Weighted clusters for the spin-1/2 ring-exchange model on the bilayer Shastry–Sutherland lattice, J = (1, 1, 1), K = −0.2

Spins 1/2 sit on the infinite bilayer Shastry–Sutherland lattice. Its 2D cell has eight sites (A1 to A8), and A2(0,1) is A2 shifted by (0,1) cells. Each cell's 24 bonds form three symmetry classes:
class 1, J₁ = 1: A1–A2, A1–A2(0,1), A1–A3, A1–A3(−1,0), A2–A4, A2–A4(−1,0), A3–A4, A3–A4(0,1), A5–A6, A5–A6(1,0), A5–A8, A5–A8(0,−1), A6–A7, A6–A7(0,−1), A7–A8, A7–A8(−1,0) (in a layer, making separate nets)
class 2, J₂ = 1: A1–A4(−1,1), A2–A3, A5–A7(1,−1), A6–A8 (in a layer, making dimers)
class 3, J₃ = 1: A1–A7, A2–A6, A3–A8, A4–A5 (rungs, making dimers)
H = Σ J Sᵢ·Sⱼ + K Σ R counts each bond once, with K = −0.2 and ħ = 1. Each cell has a term R on the rings A1–A4(−1,1)–A5(−1,1)–A7 and A2–A3–A8–A6. It is the cyclic permutation of the four spins plus its inverse. Bound the ground-state energy per site, e.

Bounds are rounded outwards (lower ones down, upper ones up). Gaps and percentages come from the printed numbers.

Let c₁, c₂, c₃ be the means of ⟨S·S⟩ over each class and r that of ⟨R⟩ over the rings. Then e = 2c₁ + 0.5 c₂ + 0.5 c₃ − 0.05 r. One bond has S·S = −3/4, 1/4 at total spin 0, 1, with levels −0.75, 0.25. R lies between −2 and 2. Term by term, e ≥ −3 × 0.75 − (1/4) × 0.4 = −2.3500.

Any state bounds e from above. These repeat a unit along the given cell vectors, perhaps with commuting or disjoint gates on top, so that interval arithmetic can evaluate them on the infinite lattice.
optimized unit | repeated by | e ≤
eight unentangled spins | (1,0) (0,1) | −0.5 + 10⁻⁶
one 16-site cluster | (1,0) (0,2) | −0.6492
one 16-site cluster joined by four 4-site gates | (1,0) (0,2) | −0.6939

For Anderson's cluster bound, spread one cell's total couplings, 16 for c₁, 4 for c₂, 4 for c₃ and −0.4 for r, over the matching terms in a cluster, to make an operator W. Averaged over its symmetry copies, ⟨W⟩ = 8e in the ground state, so e ≥ λ/8 for its lowest eigenvalue λ. The weights can be tuned, and other terms added with weights that cancel over equivalent places, since neither changes that average. These are six of 48 clusters tried with tuned weights, each the best trade-off of bound and simplicity in its size range, except V, picked as a weaker contrast:
I, A1 with four of its six neighbours and two further sites: A1, A4(−1,1), A7, A5(−1,1), A2, A3, A4
II, a class-2 bond with six of its eight neighbours and one further site: A1, A4(−1,1), A3(−1,0), A2(0,1), A5(−1,1), A7, A8(−1,0), A2(−1,1), A3(−1,1)
III, A1 with its six neighbours and four further sites: A1, A4(−1,1), A7, A5(−1,1), A2, A3, A4, A2(0,1), A3(−1,0), A6(0,1), A8(−1,0)
IV, a class-2 bond with its eight neighbours and two further sites: A1, A4(−1,1), A2(0,1), A3(−1,0), A7, A5(−1,1), A6(0,1), A8(−1,0), A2, A3, A2(−1,1), A3(−1,1)
V, a square with eight of its twelve neighbours: A1, A7, A5(−1,1), A4(−1,1), A2, A3, A6, A8, A2(−1,1), A3(−1,1), A6(−1,1), A8(−1,1)
VI, a square with its twelve neighbours: A1, A7, A5(−1,1), A4(−1,1), A2(0,1), A3(−1,0), A6(0,1), A8(−1,0), A2, A3, A6, A8, A2(−1,1), A3(−1,1), A6(−1,1), A8(−1,1)

The table has certified lower bounds on e, with the number of free weights in brackets. The gap is from a row's best bound to the best trial state's energy, relative to 0.6814, that state's depth below the infinite-temperature energy −0.0125.
cluster | sites | bonds by class | equal weights | tuned weights | added pair terms | added four-site terms | gap | seconds
I | 7 | 4+3+2 | −1.2287 | −0.9283 (4) | −0.9213 (5) | none free | 33% | <0.1
II | 9 | 8+3+3 | −0.9049 | −0.7926 (11) | −0.7851 (23) | −0.7804 (169) | 13% | 9
III | 11 | 12+3+4 | −0.8939 | −0.7916 (9) | −0.7794 (17) | −0.7728 (98) | 12% | 6
IV | 12 | 12+4+4 | −0.9062 | −0.7790 (5) | −0.7785 (8) | −0.7782 (34) | 12% | 1
V | 12 | 8+6+6 | −1.0702 | −0.9228 (3) | −0.9025 (4) | −0.9011 (7) | 30% | 0.7
VI | 16 | 16+6+8 | −0.8999 | −0.7741 (5) | −0.7598 (7) | not run | 9.7% | 13
On VI, tuned weights close 61% of the gap from −0.8999 and added pair terms 6.9%. The 11 sites of III beat the 12 of V by 0.1283.

Number the sites of IV from 1 to 12. Each row's terms share its weight evenly.
for | terms | equal weight | mean in a ground state of that W | tuned weight
c₁ | 1–3, 1–4, 2–3, 2–4 | 16/3 | −0.396 | 7.65
c₁ | 1–9, 1–10, 2–11, 2–12 | 16/3 | 0.000 | 7.732
c₁ | 5–7, 5–8, 6–7, 6–8 | 16/3 | −0.396 | 0.618
c₂ | 1–2 | 1 | 0.124 | 1.392
c₂ | 5–6 | 1 | 0.124 | 0.923
c₂ | 9–10, 11–12 | 2 | −0.750 | 1.685
c₃ | 1–5, 2–6 | 2 | −0.370 | 3.389
c₃ | 3–7, 4–8 | 2 | −0.340 | 0.611
r | 1–2–6–5 | −0.4 | 0.869 | −0.4
Equal weights let c₁ be −0.396 on 5–7 but 0.000 on the equivalent 1–9. Tuning gives these two terms the weights 0.15 and 1.9, and both means become −0.284 in a mixture of the tuned W's lowest states. For total Sᶻ = 0, 1, 2, 3, 4, W's lowest levels are −6.2315, −6.2315, −6.2315, −5.9525, −5.5709, and no other sector goes below the least of them. With these rounded weights, interval Cholesky factorization proves W ≥ −6.2315, so e ≥ −0.7790.

That optimum still tells apart operators that the lattice makes equivalent. Added terms equalize the set below, the best of up to four tried, using two of the three further free weights.
added terms | mean beforehand | weight
S·S on 1–7, 1–8, 2–7, 2–8 | 0.187 | −2.729
S·S on 3–5, 3–6, 4–5, 4–6 | 0.189 | 2.441
S·S on 5–9, 5–10, 6–11, 6–12 | 0.190 | 0.288
The nine earlier weights are now 7.242, 7.771, 0.987, 1.938, 0.435, 1.627, 3.402, 0.598, −0.4. With this rounding, W ≥ −6.2276, so e ≥ −0.7785, a gain of 0.0005.

The best lower bound is the table's entry for VI with added pair terms, whose certificate isn't printed. So −0.7598 ≤ e ≤ −0.6939, which is 0.1939 to 0.2598 below the unentangled state's −0.5. Diagonalizing 16 sites with periods (1,1) (1,−1) gives an uncertified −0.7400.
uncertified mean | optimum of cluster VI | best trial state | difference × coefficient in e
c₁ | −0.2776 | −0.2870 | −0.0188
c₂ | 0.0650 | 0.1589 | 0.0470
c₃ | −0.4171 | −0.3698 | 0.0237
r | 0.5684 | 0.2900 | 0.0139
The last column adds up to 0.0658, which differs from cluster VI's gap of 0.0659 owing to rounding.

Retuning cluster IV, without added terms, at other values of K gives these bounds, beside its uncertified means:
K | e ≥ | c₁ | c₂ | c₃ | r
−0.8 | −0.9661 | −0.11 | −0.32 | −0.51 | 1.67
−0.6 | −0.8874 | −0.15 | −0.23 | −0.50 | 1.46
−0.4 | −0.8228 | −0.22 | −0.09 | −0.46 | 1.10
0 | −0.7571 | −0.32 | 0.12 | −0.36 | 0.24
0.2 | −0.7558 | −0.33 | 0.13 | −0.31 | −0.26
0.6 | −0.8285 | −0.25 | −0.06 | −0.22 | −1.24
Used as a trial state at another K, the original ground state has energy e + (0.25 r)(K + 0.2), which can't be below that row's bound. Since e ≤ −0.6939, K = 0.2 gives r ≥ (−0.7558 + 0.6939)/0.1 ≥ −0.619 and K = −0.8 gives r ≤ (−0.9661 + 0.6939)/(−0.15) ≤ 1.815.